The critical coupling of a finite-range well on the half-line

(a) A particle on the half-line x > 0, with ψ(0) = 0, has H = p² − λv, with ħ = 1, v = 1 − x³ for 0 < x < 1 and v = 0 beyond. Enclose the coupling λ₁ above which it has a negative level.
(b) As in (a), with v = 1 − x⁴ in place of 1 − x³.

Bounds are rounded outwards (lower ones down, upper ones up), and β is rounded up. Gaps and percentages come from the rounded numbers as printed.

(a) Writing ψ = xf(x) makes f a radial function in 3 dimensions, with ∇²f = f″ + 2f′/x and weight x². At zero energy f ∝ 1/x outside, so f′(1) = −f(1). Let G invert f ↦ −∇²f; here Gxⁿ = (n + 3 − xⁿ⁺²)/((n + 2)(n + 3)). Then 1/λ₁ is the top eigenvalue of the positive Birman–Schwinger operator K = Gv. The trace of K is (Gv)(0) = 1/2 − 1/5 = 3/10, so λ₁ ≥ 10/3 > 3.333.

For f > 0 and g = Kf, −∇²g = vf, so Barta's inequality and the Rayleigh quotient of g give inf f/g ≤ λ₁ ≤ ∫vfg/∫vg². Integrals use ∫xⁿ = 1/(n + 3) with the weight.

With f = 1, vf = 1 − x³ and g = (1/30)h, where h = 9 − 5x² + x⁵.
  (9 − 5x² + x⁵)(f/g − 10/3) = 50x²/3 − 10x⁵/3 = x²(1 − x)(10/3 + 10x/3 + 10x²/3) + 40x²/3 ≥ 0
  ∫vfh = 3 − 1 − 3/2 + 3/4 − 1/11 = 51/44
  ∫vh² = 27 − 18 − 27/2 + 25/7 + 27/2 − 7/2 − 18/11 + 11/13 − 1/16 = 131631/16016
So λ₁ ≥ 10/3 > 3.333 and λ₁ ≤ 30·(51/44)/(131631/16016) = 10920/2581 < 4.231.

By the trace, K's other eigenvalues are at most 3/10 − 2581/10920 ≤ 0.064 = β. This f has ∫vf² = 1/3 − 1/6 = 1/6, and Temple's inequality for K gives λ₁ ≥ (∫vfg − β∫vf²)/(∫vg² − β∫vfg) = (17/440 − 0.064·(1/6))/(43877/4804800 − 0.064·(17/440)) > 4.200.

So 4.200 ≤ λ₁ ≤ 4.231, a gap of 0.73% of λ₁ itself. Numerically (uncertified) λ₁ ≈ 4.2213. On the same scale the lower bounds 3.333, 3.333 and 4.200 miss it by 21%, 21% and 0.50%, and the upper by 0.23%.

(b) The trace of K is (Gv)(0) = 1/2 − 1/6 = 1/3, so λ₁ ≥ 3.

With f = 1, vf = 1 − x⁴ and g = (1/42)h, where h = 14 − 7x² + x⁶.
  (14 − 7x² + x⁶)(f/g − 3) = 21x² − 3x⁶ = x²(1 − x²)(3 + 3x²) + 18x² ≥ 0
  ∫vfh = 14/3 − 7/5 − 2 + 8/9 − 1/13 = 1216/585
  ∫vh² = 196/3 − 196/5 − 21 + 224/9 − 63/11 − 28/13 + 1 − 1/19 = 2822912/122265
So λ₁ ≥ 3 and λ₁ ≤ 42·(1216/585)/(2822912/122265) = 83391/22054 < 3.7813.

By the trace, K's other eigenvalues are at most 1/3 − 22054/83391 ≤ 0.069 = β. This f has ∫vf² = 1/3 − 1/7 = 4/21, and Temple's inequality for K gives λ₁ ≥ (∫vfg − β∫vf²)/(∫vg² − β∫vfg) = (608/12285 − 0.069·(4/21))/(705728/53918865 − 0.069·(608/12285)) > 3.7574.

So 3.7574 ≤ λ₁ ≤ 3.7813, a gap of 0.63% of λ₁ itself. Numerically (uncertified) λ₁ ≈ 3.77360. On the same scale the lower bounds 3.0000, 3.0000 and 3.7574 miss it by 21%, 21% and 0.43%, and the upper by 0.20%.